Bounds from concavity in the pair-hopping model on a two-dimensional net with triangles, 10-rings and four sites per cell at n = 5/4

Spin-½ electrons move on an infinite two-dimensional lattice with sites A, B, C and D in each cell. Each cell's bonds, with the far end's cell offset in brackets, are of four types:
  α: A–D, C–A(1,1)
  β: B–C, B–D
  γ: C–D
  δ: B–B(0,1)
Coordination numbers are 2 for A, 4 for B, and 3 for C and D.

  H = Σ_bonds [−t T_ij − W P_ij],

with T_ij = Σ_σ (c†_iσ c_jσ + h.c.), n_i = n_i↑ + n_i↓ and P_ij = c†_i↑ c†_i↓ c_j↓ c_j↑ + h.c. Here t = 1 and W = −2. There are n = 5/4 electrons per site, or 5 per cell, and e is the ground-state energy per site. What do energy bounds at other values of W prove about w = ⟨∂H/∂W⟩ per site, in any ground state at W = −2?

Bounds on e and w are rounded outwards (lower ones down, upper ones up). Gaps come from the printed numbers.

Here w = −0.5⟨P_ij on α bonds⟩ − 0.5⟨P_ij on β bonds⟩ − 0.25⟨P_ij on γ bonds⟩ − 0.25⟨P_ij on δ bonds⟩, averaged over equivalent terms. The ground state at W = −2 is a trial state at any other W, so e(W) ≤ e(−2) + (W + 2)w. A lower bound at a larger W therefore limits w from below, and one at a smaller W from above.

Lower bounds come from Anderson's argument. In a symmetry-averaged state equivalent terms have equal means, so one cell of H − μ Σ n_i has the same mean as any cluster operator h with the same total coefficient for each type of term. That mean is at least the lowest level of h over all particle numbers, or the sum of these if several clusters share h. The equivalent sites are C ~ D. The coefficients are optimized on the sites A00 B00 C00 D00 (I) and B00 C00 D00 B01 (II), and then on B00 A01 B01 C01 D01 B02 A12 D12, there with T_ij and S_i·S_j allowed on further pairs (S_i the spin at i), in 8 s a point. Sites are named by position, so B10 is site B of cell (1,0). Upper bounds are from mean-field states or strips in matrix-product states of bond dimension up to 64. The gap between the two is given relative to the energy that the upper bound gains over uncorrelated sites, filled at random. These have energy 0.

At W = −2, with sites numbered from 1 as listed, the coefficients on four sites, at μ = 1.18, round to
  h on I = −2 T_14 − 0.39 T_23 − 0.75 T_24 − 0.82 T_34 + 4 P_14 + 0.82 P_23 + 1.54 P_24 + 1.62 P_34 − 1.18 n_1 − 0.04 n_2 − 0.05 n_3 − 2.24 n_4.
  h on II = −0.86(T_12 + T_13)/2 − 0.18 T_23 − T_14 + 1.64(P_12 + P_13)/2 + 0.38 P_23 + 2 P_14 − 0.72 n_1 − 0.42 n_4 − 0.07(n_2 + n_3)/2.
With 0, 1, 2, … electrons the lowest levels are about 0.00, −4.00, −8.35, −8.62, −8.847, −8.80, −8.846, −7.81, −7.02 on I; 0.00, −1.73, −3.58, −3.71, −3.809, −3.75, −3.807, −3.07, −2.42 on II. The proved minima give e ≥ [−8.8470 − 3.8090 + 1.18 × 5]/4 = −1.689.

At W = −4, the coefficients on four sites, at μ = 2.84, round to
  h on I = −2 T_14 − 0.22 T_23 − T_24 − 0.94 T_34 + 8 P_14 + 2.47 P_23 + 3.73 P_24 + 3.72 P_34 − 2.84 n_1 − 0.2 n_2 − 0.19 n_3 − 5.57 n_4.
  h on II = −0.78(T_12 + T_13)/2 − 0.06 T_23 − T_14 + 1.8(P_12 + P_13)/2 + 0.28 P_23 + 4 P_14 − 1.44 n_1 − 1.2 n_4 + 0.08(n_2 + n_3)/2.
The levels are about 0.00, −6.86, −18.03, −18.08, −19.951, −19.84, −19.948, −17.64, −17.60 on I; 0.00, −2.40, −6.82, −6.82, −6.934, −6.85, −6.930, −5.39, −5.12 on II. The proved minima give e ≥ [−19.9509 − 6.9337 + 2.84 × 5]/4 ≥ −3.172. A separate certificate, not shown, has less rounded coefficients, and its own minima over all particle numbers give −3.169.

The table's other lower bounds, including all those on 8 sites, come from separate certificates that are not shown. Unless stated otherwise, what follows uses the better lower bound in each row.
W | lower bound, 4 sites | lower bound, 8 sites | upper bound | gap
−8 | −6.262 | −5.482 | – | –
−6 | −4.711 | −4.130 | – | –
−4 | −3.169 | −2.788 | −2.442 | 14%
−3 | −2.411 | −2.129 | – | –
−2 | −1.689 | −1.502 | −1.312 | 14%
−1.5 | −1.476 | −1.317 | – | –
−1 | −1.506 | −1.323 | −1.188 | 11%
−0.5 | −1.591 | −1.373 | – | –
0 | −1.708 | −1.452 | – | –

The chords from W = −2 are:
  to −8: w ≤ (−1.312 + 5.482)/6 ≤ 0.695
  to −6: w ≤ (−1.312 + 4.130)/4 ≤ 0.705
  to −4: w ≤ (−1.312 + 2.788)/2 ≤ 0.738
  to −3: w ≤ (−1.312 + 2.129) ≤ 0.817
  to −1.5: w ≥ (−1.317 + 1.312)/0.5 ≥ −0.010
  to −1: w ≥ (−1.323 + 1.312) ≥ −0.011
  to −0.5: w ≥ (−1.373 + 1.312)/1.5 ≥ −0.041
  to 0: w ≥ (−1.452 + 1.312)/2 ≥ −0.070
So −0.010 ≤ w ≤ 0.695, from W = −1.5 and −8. The trial state has 0.519 (uncertified). With four sites the range is −0.186 to 0.825. The short chord to −3 is not the best, and over so small a step the gap 0.19 amounts to 0.19 in w.

At W = −4 the best chords go to −2 and −8: w ≥ (−1.502 + 2.442)/2 ≥ 0.470 and w ≤ (−2.442 + 5.482)/4 ≤ 0.760, against 0.583 in the trial state.
At W = −1 the best chords go to 0 and −1.5: w ≥ (−1.452 + 1.188) ≥ −0.264 and w ≤ (−1.188 + 1.317)/0.5 ≤ 0.258, against −0.157 in the trial state.
Thus w falls by at least 0.212 from W = −4 to −1. Concavity also fills in the table: e(−1.75) is at least the average of −1.502 and −1.317, so at least −1.410, and at most −1.312 + 0.25 × (0.695) ≤ −1.138.